Binary alloy on the three-layer fcc(111) film, with V₁, V₁′, V₁″, V₃‴, ε_A and ε_B

The infinite three-layer fcc(111) film consists of the integer points (x, y, z) with x − y ≡ z mod 3 and z = 0, 2 (type A) or 1 (type B), with metric R² = x² + xy + y² + 2z². Each site has an occupation n = 0 or 1, and H = Σ V nᵢnⱼ, counting each pair once, with couplings labelled by symmetry class. A solute atom also costs ε_A on type A and ε_B on type B. A solute atom has n = 1, and a host atom n = 0.

class | R² | example | pairs per site
1 | 3 | (0,0,0) to (1,1,0), A–A | 2
1′ | 3 | (0,0,0) to (1,0,1), A–B | 2
1″ | 3 | (1,0,1) to (0,2,1), B–B | 1
3‴ | 9 | (−2,0,1) to (1,0,1), B–B | 1

Bound the least energy per site E₀ at each concentration θ from 0 to 1, for (V₁, V₁′, V₁″, V₃‴, ε_A, ε_B) = (5, 1, −1, 1, 5, 0), (6, −3, 2, −1, 0, 5) and (3, −2, 2, −1, 0, 3).

With spatial averages θ = ⟨n⟩ and P = ⟨nᵢnⱼ⟩, the energy per site is E = 2V₁P₁ + 2V₁′P₁′ + V₁″P₁″ + V₃‴P₃‴ + (2/3)ε_A θ_A + (1/3)ε_B θ_B. An inequality that holds in every state of a small cluster can be averaged over all the cluster's symmetry images. That makes it a linear constraint on these moments in any configuration, periodic or not. Below, a, b, c, … are the values on a cluster's sites, in order, and brackets give the classes of their pairs. Coexisting domains of two structures attain the chord between their points (θ, E). Kanamori's method proves a chord to be E₀ by writing E minus the chord as a sum of nonnegative terms. Overall θ = (2θ_A + θ_B)/3.

For (5, 1, −1, 1, 5, 0), E = (10/3)θ_A + 10P₁ + 2P₁′ − P₁″ + P₃‴. A search of periodic cells suggests these structures, with moments (θ_A, θ_B, P₁, P₁′, P₁″, P₃‴):
I: the pure host; (0, 0, 0, 0, 0, 0); θ = 0, E = 0
II: solute atoms only where x − y ≡ 1, 4 mod 12 (12-site cell); (0, 1/2, 0, 0, 1/3, 1/6); θ = 1/6, E = −1/6
III: host atoms on type A and solute atoms on type B; (0, 1, 0, 0, 1, 1); θ = 1/3, E = 0
IV: host atoms only where 3x + z ≡ 0, 2, 3, 8 mod 9 (9-site cell); (1/3, 1, 0, 1/3, 1, 1); θ = 5/9, E = 16/9
V: host atoms only where 3x + z ≡ 0, 8 mod 9 (9-site cell); (2/3, 1, 1/3, 2/3, 1, 1); θ = 7/9, E = 62/9
VI: the pure solute; (1, 1, 1, 1, 1, 1); θ = 1, E = 46/3

On the centred triangle a (0,−1,1), b (3,−1,1), c (1,0,1), d (0,2,1) [types BBBB; ac, bc, cd in class 1″; ab, ad, bd in 3‴], the integer N = a+b−c+d has ⟨N⟩ = 2θ_B and ⟨N²⟩ = 4θ_B − 6P₁″ + 6P₃‴, so N(N−1) ≥ 0 gives L₁ = θ_B − 3P₁″ + 3P₃‴ ≥ 0.
Chord I–II is exact, as E + θ = (1/3)L₁ + 4θ_A + 10P₁ + 2P₁′ ≥ 0.
On the sites of L₁, N = a+b−c+d has ⟨N⟩ = 2θ_B and ⟨N²⟩ = 4θ_B − 6P₁″ + 6P₃‴, so (N−1)(N−2) ≥ 0 gives L₂ = 1 − θ_B − 3P₁″ + 3P₃‴ ≥ 0.
Chord II–III is exact, as E − (θ − 1/3) = (1/3)L₂ + (8/3)θ_A + 10P₁ + 2P₁′ ≥ 0.
On (0,0,0), (1,0,1) [types AB; in class 1′], L₃ = ⟨(1−a)(1−b)⟩ = 1 − θ_A − θ_B + P₁′ ≥ 0.
Chord III–IV is exact, as E − (8θ − 8/3) = (1/3)L₂ + 2L₃ + (1/3)(1 − θ_B) + 10P₁ ≥ 0.
On the equilateral triangle a (2,−1,0), b (0,0,0), c (1,1,0) [types AAA; all pairs in class 1], (a+b+c−1)(a+b+c−2) ≥ 0 gives L₄ = 1 − 3θ_A + 3P₁ ≥ 0.
Chord IV–V is exact, as E − (23θ − 11) = (1/3)L₂ + 2L₃ + (10/3)L₄ + (16/3)(1 − θ_B) ≥ 0.
On (0,0,0), (1,1,0) [types AA; in class 1], L₅ = ⟨(1−a)(1−b)⟩ = 1 − 2θ_A + P₁ ≥ 0.
Chord V–VI is exact, as E − (38θ − 68/3) = (1/3)L₂ + 2L₃ + 10L₅ + (31/3)(1 − θ_B) ≥ 0.

The formation energies E − (46/3)θ are −49/18 (II), −46/9 (III), −182/27 (IV) and −136/27 (V). A linear program at fixed θ also bounds E₀, starting from the range that the one-site moments leave each term alone (Fréchet's inequalities). The table gives its bound at the θ of II, III, IV and V as larger clusters are admitted, and the worst gap there, relative to the 34/9 by which IV beats a random arrangement with the same θ, which has E = 50/9.

θ | 1/6 | 1/3 | 5/9 | 7/9 | gap
each term alone (Fréchet) | −1/2 | 0 | 5/3 | 62/9 | 8.8%
plus L on ≤ 3 sites | −1/2 | 0 | 16/9 | 62/9 | 8.8%
plus L on ≤ 4 sites | −1/6 | 0 | 16/9 | 62/9 | 0

For (6, −3, 2, −1, 0, 5), E = (5/3)θ_B + 12P₁ − 6P₁′ + 2P₁″ − P₃‴. The candidates are:
I: θ = 0, E = 0
VII: solute atoms only where 3x + z ≡ 0, 2, 4 mod 9 (9-site cell); (1/3, 1/3, 0, 1/9, 0, 1/3); θ = 1/3, E = −4/9
VIII: solute atoms only where 3x + z ≡ 0, 1, 4, 8 mod 9 (9-site cell); (1/3, 2/3, 0, 2/9, 1/3, 2/3); θ = 4/9, E = −2/9
IV: θ = 5/9, E = 2/3
V: θ = 7/9, E = 8/3
VI: θ = 1, E = 26/3

On (−2,0,1), (1,0,1) [types BB; in class 3‴], L₆ = ⟨a(1−b)⟩ = θ_B − P₃‴ ≥ 0.
On the regular tetrahedron a (2,−1,0), b (0,0,0), c (1,1,0), d (1,0,1) [types AAAB; ab, ac, bc in 1; ad, bd, cd in 1′], N = a+b+c−d has ⟨N⟩ = 3θ_A − θ_B and ⟨N²⟩ = 3θ_A + θ_B + 6P₁ − 6P₁′, so N(N−1) ≥ 0 gives L₇ = θ_B + 3P₁ − 3P₁′ ≥ 0.
On a (0,0,0), b (1,1,0), c (0,−1,1), d (1,0,1), e (−1,1,1), f (0,2,1) [types AABBBB], add these lines, whose means follow the arrows:
  a + b → 2θ_A
  2c → 2θ_B
  ab → P₁
  −(ad + ae + bd + bf) − 2ac → −6P₁′
  de + df + ef → 3P₁″
  −2cf → −2P₃‴
  af − be → 0, in a further class 2, with R² = 6
Over 2⁶ states the least sum is 0, so L₈ = 2θ_A + 2θ_B + P₁ − 6P₁′ + 3P₁″ − 2P₃‴ ≥ 0.
Chord I–VII is exact, as E + (4/3)θ = (1/9)L₆ + (10/9)L₇ + (4/9)L₈ + (74/9)P₁ + (2/3)P₁″ ≥ 0.
On (1,0,1), (2,1,1), (0,2,1) [types BBB; all pairs in class 1″], (a+b+c−1)(a+b+c−2) ≥ 0 gives L₉ = 1 − 3θ_B + 3P₁″ ≥ 0.
Chord VII–VIII is exact, as E − (2θ − 10/9) = (4/9)L₄ + L₆ + 2L₇ + (2/3)L₉ + (14/3)P₁ ≥ 0.
On (1,0,1), (0,2,1) [types BB; in class 1″], L₁₀ = ⟨(1−a)(1−b)⟩ = 1 − 2θ_B + P₁″ ≥ 0.
Chord VIII–IV is exact, as E − (8θ − 34/9) = (16/9)L₄ + L₆ + 2L₇ + 2L₁₀ + (2/3)P₁ ≥ 0.
Chord IV–V is exact, as E − (9θ − 13/3) = 2L₄ + (2/3)L₆ + 2L₇ + 2L₁₀ + (1/3)(1 − P₃‴) ≥ 0.
On the sites of L₃, L₁₁ = ⟨a(1−b)⟩ = θ_A − P₁′ ≥ 0.
Chord V–VI is exact, as E − (27θ − 55/3) = 12L₅ + 2L₁₀ + 6L₁₁ + (10/3)(1 − θ_B) + (1 − P₃‴) ≥ 0.
The formation energies E − (26/3)θ are −10/3 (VII), −110/27 (VIII), −112/27 (IV) and −110/27 (V).

For (3, −2, 2, −1, 0, 3), E = θ_B + 6P₁ − 4P₁′ + 2P₁″ − P₃‴. The candidates are:
I: θ = 0, E = 0
VII: θ = 1/3, E = −4/9
VIII: θ = 4/9, E = −2/9
IX: host atoms only where 4x − y ≡ 0, 1, 2, 5, 12 mod 15 (15-site cell); (3/5, 4/5, 4/15, 8/15, 3/5, 2/3); θ = 2/3, E = 4/5
V: θ = 7/9, E = 4/3
VI: θ = 1, E = 4

Chord I–VII is exact, as E + (4/3)θ = (1/9)L₆ + (4/9)L₇ + (4/9)L₈ + (38/9)P₁ + (2/3)P₁″ ≥ 0.
Chord VII–VIII is exact, as E − (2θ − 10/9) = (4/9)L₄ + L₆ + (4/3)L₇ + (2/3)L₉ + (2/3)P₁ ≥ 0.
On the regular tetrahedron a (0,0,0), b (0,−1,1), c (1,0,1), d (−1,1,1) [types ABBB; ab, ac, ad in 1′; bc, bd, cd in 1″], N = b+c+d−a has ⟨N⟩ = −θ_A + 3θ_B and ⟨N²⟩ = θ_A + 3θ_B − 6P₁′ + 6P₁″, so (N−1)(N−2) ≥ 0 gives L₁₂ = 1 + 2θ_A − 3θ_B − 3P₁′ + 3P₁″ ≥ 0.
On a (0,0,0), b (1,1,0), c (−1,2,0), d (0,−1,1), e (1,0,1), f (−1,1,1), g (0,2,1), k (0,1,2) [types AAABBBBA], add:
  a + b + c → 3θ_A
  2g + d → 3θ_B
  ab + ac + bc → 3P₁
  −(ad + ae + af + be + bg + cf + cg) − 2gk → −9P₁′
  ef + eg + fg → 3P₁″
  −3dg → −3P₃‴
  2dk − (bf + ce) → 0, in class 2
Over 2⁸ states the least sum is 0, so L₁₃ = θ_A + θ_B + P₁ − 3P₁′ + P₁″ − P₃‴ ≥ 0.
Chord VIII–IX is exact, as E − ((23/5)θ − 34/15) = (7/5)L₄ + (4/15)L₇ + (4/5)L₁₀ + (1/15)L₁₂ + L₁₃ ≥ 0.
On (0,0,0), (1,1,0), (1,0,1) [types AAB; ab in 1; ac, bc in 1′], (a+b−c)(a+b−c−1) ≥ 0 gives L₁₄ = θ_B + P₁ − 2P₁′ ≥ 0.
Chord IX–V is exact, as E − ((24/5)θ − 12/5) = (7/5)L₄ + (1/5)L₇ + L₁₀ + L₁₃ + (1/5)L₁₄ ≥ 0.
Chord V–VI is exact, as E − (12θ − 8) = 6L₅ + L₆ + 2L₁₀ + 4L₁₁ ≥ 0.
The formation energies E − 4θ are −16/9 (VII), −2 (VIII), −28/15 (IX) and −16/9 (V). At θ = 4/9 the linear program's bound, with Fréchet's inequalities always kept, drops from −2/9 to −4/9 without L₄. No other single L matters there.

The searches whose results were kept took 0.3 s, with candidate clusters and inequalities already listed.